Bazley's bounds for two particles on a sphere around a magnetic monopole, with van der Waals repulsion

Two charged particles on a sphere that is pierced evenly by three flux quanta have H = ½(π₁² + π₂²) + V, with V = 300/r⁶ along the chord r, for unit radius. The π are kinetic momenta, every Landau level is kept, and there is no Zeeman term. E is the lowest level with total angular momentum 0, whose states are spatially antisymmetric.

Bounds are rounded outwards (lower ones down, upper ones up); a tiny safety margin can shift even round values. Gaps come from the printed numbers.

Write the state as f(r) times the free state in the lowest Landau level. On f, H = 3/2 + K + V, and means ⟨…⟩ have the weight r⁷ on [0, 2]. Here Krᵏ = ¼k(k + 8) rᵏ − k(k + 6) rᵏ⁻², so Kr² = −16 + 5r². ⟨Krᵏ⟩ = 0 gives ⟨r⁻⁶⟩ = 1/16, ⟨r⁻⁴⟩ = 1/8, ⟨r⁻²⟩ = 1/3, ⟨r²⟩ = 16/5, ⟨r⁴⟩ = 32/3, ⟨r⁶⟩ = 256/7, ⟨r⁸⟩ = 128 and ⟨r¹⁰⟩ = 4096/9.

K has eigenfunctions f₀ = 1 and f₁ = 1 − (5/16)r², at 0 and 5, and ⟨f₁²⟩ = ⟨1 − (5/8)r² + (25/256)r⁴⟩ = 1 − 2 + 25/24 = 1/24. If P projects on the first n, Schwarz's inequality gives Bazley's V ≥ P(PV⁻¹P)⁻¹P. K plus this smaller operator is an n × n matrix with all other levels untouched, so its levels are lower bounds. V⁻¹ = r⁶/300 needs
⟨f₀|r⁶|f₀⟩ = ⟨r⁶⟩ = 256/7
⟨f₀|r⁶|f₁⟩ = ⟨r⁶ − (5/16)r⁸⟩ = 256/7 − 40 = −24/7
⟨f₁|r⁶|f₁⟩ = ⟨r⁶ − (5/8)r⁸ + (25/256)r¹⁰⟩ = 256/7 − 80 + 400/9 = 64/63.
Normalized, V⁻¹ ≈ [[0.1219, −0.05599], [−0.05599, 0.08127]], which is inverted before rounding.
n = 1 gives the level 300/(256/7) ≈ 8.203, but f₁ stays at 5, so only E − 3/2 ≥ 5.
For n = 2, inverting and adding K gives [[12.000, 8.267], [8.267, 23.000]], with lowest eigenvalue 17.5 − √(5.5² + 8.267²) ≈ 7.571 < 12, so E − 3/2 ≥ 7.570.

From above, ⟨1/r⁶ − (5/16)/r⁴⟩ = 1/16 − 5/128 = 3/128 and ⟨1/r⁶ − (5/8)/r⁴ + (25/256)/r²⟩ = 1/16 − 5/64 + 25/768 = 13/768 give the Ritz matrix [[18.750, 34.446], [34.446, 126.875]], with lowest eigenvalue 72.8125 − √(54.0625² + 34.446²) ≈ 8.709. Here are the bounds on E − 3/2, with gaps relative to V's shift of this level, about 7.66.
n | lower | upper | gap
1 | 5.000 | 18.751 | 180%
2 | 7.570 | 8.709 | 15%
4 | 7.6556 | 7.6603 | 0.061%
8 | 7.6564580 | 7.6564609 | 3.8×10⁻⁵%
16 | 7.65645866053 | 7.65645866078 | 3.3×10⁻⁹%
Altogether 9.15645866053 ≤ E ≤ 9.15645866078.